Six electrons in a two-dimensional parabolic dot

N = 6 electrons have H = Σ½(pᵢ² + rᵢ²) + ΣV(rᵢⱼ) on ℝ², in oscillator units, with V = 2/r for each of 15 pair distances r. The ratio of the oscillator length to the effective Bohr radius is thus 2. E is the ground-state energy.

Bounds are rounded outwards (lower ones down, upper ones up), and the constants in the tangent bound in the safe direction. Gaps come from the printed numbers.

Filling shells gives 2 × 1 + 4 × 2 = 10 for V = 0, of which 9 is internal. Keeping fractions x of the internal kinetic energy and y of the trap leaves 9√(xy).

Tangent: convexity in r² gives 1/r ≥ 3/(2 × 2.55) − r²/(2 × 2.55³). Over 15 pairs that uses 6 × 2/2.55³ ≤ 0.72371 of the trap, so E ≥ 1 + 9√0.27629 + 45/2.55, at least 23.37.

Pairs: give them 0.9 of the kinetic energy and 0.98 of the trap, as 1.8p²/6 + 0.98r²/12 + 2/r each. Its levels are certified to be at least 1.5689 if even and 1.6298 if odd, and the Young diagram [2³] allows the most even pairs, (15 − 3)/2 = 6. So E ≥ 1 + 9√(0.1 × 0.02) + 6 × 1.5689 + 9 × 1.6298 ≥ 25.48. Giving them everything, as Hall and Post do, yields 25.53, which is better.

Onsager: centre a countercharge 6 on the centre of mass, ρ = 0, with surface density ∝ √(3.55² − ρ²). In the plane its potential is at least 4.5π(1 − ρ²/25.205)/3.55, and its self-energy is 10.8π/3.55. Spreading each electron on a sphere of radius 3.55/√18 costs at most √18/3.55. As field energy is positive, ΣV + 0.631986 × ½Σρᵢ² ≥ 2 × (14.3363 − 7.1707) up to rounding, so E ≥ 1 + 9√0.368014 + 14.3312, at least 20.79.

From above, take the closed-shell determinant at internal frequency Ω. By relative quanta q, with 1/r in units of √(πΩ/2):
q | pairs | ⟨1/r⟩ | product
0 | 9/2 | 1 | 4.500
1 | 9 | 1/2 | 4.500
2 | 3/2 | 1/2 | 0.750
The sum is 9.750, so the energy is 1 + 4.5(Ω + 1/Ω) + 24.440√Ω, and Ω = 0.44 gives E ≤ 29.42.

Relative to the shift 29.42 − 10, the gaps are 31% for the tangent, 20% for pairs and 44% for Onsager, so 25.53 ≤ E ≤ 29.42.

For other N:
N | free | tangent point | tangent bound | radius | Onsager | Ω | upper
3 | 4 | 2.15 | 7.07 | 3.3 | 5.59 | 0.53 | 8.74
5 | 8 | 2.45 | 17.20 | 3.45 | 14.83 | 0.47 | 21.48
7 | 13 | 2.7 | 30.78 | 3.7 | 28.19 | 0.44 | 38.79
12 | 28 | 3.15 | 76.86 | 4.2 | 76.79 | 0.4 | 98.04